Free energy of a lattice gas with plaquette interactions

Each site of the infinite square lattice is empty (0) or occupied (1). Every 2×2 block has Boltzmann weight 2 with no particle, one particle, just an adjacent pair or four particles; 1 with just a diagonal pair; and is otherwise forbidden. Bound κ = lim Z^(1/N), where Z sums these weights on a rectangle of N sites with free boundaries. The free energy per site is −kT ln κ.

Bounds are rounded outwards (lower ones down, upper ones up), and the gaps between them come from the printed numbers.

Let λₙ and μₙ be the growth factors of Z per row on an open strip and on a cylinder, with rows of n sites. Building Z column by column instead uses a matrix S that is symmetric, because the weights are mirror symmetric. Rayleigh's principle for S, with half of a strip as trial vector, gives κ^(n−m) ≥ λₙ/λₘ for odd m < n, and tr Sⁿ gives κⁿ ≤ μₙ for even n (Calkin–Wilf).

Each growth factor is the top eigenvalue of a transfer matrix T. Rows equivalent under spatial symmetry form one class. Entry (i, j) sums the weights of all rows of class j that can follow one of class i. Rows that are forbidden, or that nothing can follow, are left out.

Strip of 1, on 0, 1: T = [1 1; 1 1], so λ₁ = 2.
Strip of 2, on 00, 01, 11: T = [2 4 2; 2 3 0; 2 0 2] has the characteristic factor x³ − 7x² + 4x + 16, so λ₂ ≈ 5.8482.
Cylinder of 2, joined both ways round, on 00, 01, 11: T = [4 8 4; 4 5 0; 4 0 4] has the characteristic factor x³ − 13x² + 8x + 128, so μ₂ ≈ 11.286.
Strip of 3, on 000, 001, 010, 011, 101, 111: T = [4 8 4 8 4 4; 4 8 2 2 4 0; 4 4 4 0 1 0; 4 2 0 4 0 0; 4 8 1 0 4 0; 4 0 0 0 0 4] maps (27, 21, 14, 10, 19, 7) to (516, 400, 267, 190, 366, 136), so 190/10 ≤ λ₃ ≤ 136/7. Numerically, λ₃ ≈ 19.105.
Cylinder of 3, on 000, 001, 011, 111: T = [8 24 24 8; 8 16 2 0; 8 2 8 0; 8 0 0 8] maps (43, 23, 16, 14) to (1392, 744, 518, 456), so 744/23 ≤ μ₃ ≤ 456/14. Numerically, μ₃ ≈ 32.373.
Strip of 4, on 0000, 0001, 0010, 0011, 0101, 0110, 0111, 1001, 1011, 1111: T = [8 16 16 16 16 8 16 8 16 8; 8 16 12 8 12 4 4 8 8 0; 8 12 12 4 10 0 0 4 2 0; 8 8 4 12 0 0 0 0 8 0; 8 12 10 0 9 0 0 4 0 0; 8 8 0 0 0 8 0 2 0 0; 8 4 0 0 0 0 8 0 0 0; 8 16 8 0 8 2 0 8 0 0; 8 8 2 8 0 0 0 0 8 0; 8 0 0 0 0 0 0 0 0 8] maps (51, 38, 28, 20, 25, 15, 11, 28, 18, 8) to (3056, 2284, 1678, 1208, 1481, 888, 648, 1694, 1072, 472), so 648/11 ≤ λ₄ ≤ 1694/28. Numerically, λ₄ ≈ 59.908.
Cylinder of 4, on 0000, 0001, 0011, 0101, 0111, 1111: T = [16 64 64 32 64 16; 16 48 16 20 4 0; 16 16 20 0 0 0; 16 40 0 17 0 0; 16 4 0 0 16 0; 16 0 0 0 0 16] maps (33, 19, 10, 15, 7, 6) to (3408, 1928, 1032, 1543, 716, 624), so 1928/19 ≤ μ₄ ≤ 624/6. Numerically, μ₄ ≈ 102.46.

Each eigenvalue lies between a Rayleigh quotient and the largest ratio (Tv)ᵢ/vᵢ of a positive vector (Collatz–Wielandt), and what follows uses those enclosures unrounded, or the exact values. The table skips some odd n, takes the best m, and gives the least gap so far in ln κ over the estimated entropy, Δ ≈ 0.500 per site.
n | m | κ ≥ | κ ≤ | gap/Δ | time
2 | 1 | 2.9241 | 3.3596 | 28% | <0.01 s
3 | 1 | 3.0907 | – | 17% | <0.01 s
4 | 3 | 3.1357 | 3.1816 | 2.9% | <0.01 s
5 | 3 | 3.1612 | – | 1.3% | <0.01 s
6 | 5 | 3.1685 | 3.1743 | 0.37% | <0.01 s
8 | 7 | 3.17312 | 3.17389 | 0.049% | <0.01 s
10 | 9 | 3.17375 | 3.17386 | 0.0069% | 0.01 s
12 | 11 | 3.173837 | 3.173853 | 0.0010% | 0.04 s
14 | 13 | 3.1738499 | 3.1738520 | 0.00013% | 0.1 s
16 | 15 | 3.17385163 | 3.17385191 | 1.8×10⁻⁵% | 0.7 s

Parity matters here: λ₃/λ₂ = 3.267 exceeds κ. The trial vector may also weight the states 0, 1 along each side of the strip: (5, 3) lifts √(λ₃/λ₁) from 3.0907 to 3.1720, and (5, 3) lifts √(λ₅/λ₃) from 3.161228 to 3.173814.

Altogether 1.154945875 ≤ ln κ ≤ 1.154945964. With all weights raised to the powers 1 ∓ 0.001, μ₁₆ gives κ ≤ 3.17177487 and κ ≤ 3.17593044. As ln κ is convex in that power, chords to κ ≥ 3.17385163 bound its slope, the mean log weight per site: 0.65454 ≤ ⟨ln w⟩ ≤ 0.65477. So the entropy has 0.50017 ≤ ln κ − ⟨ln w⟩ ≤ 0.50041.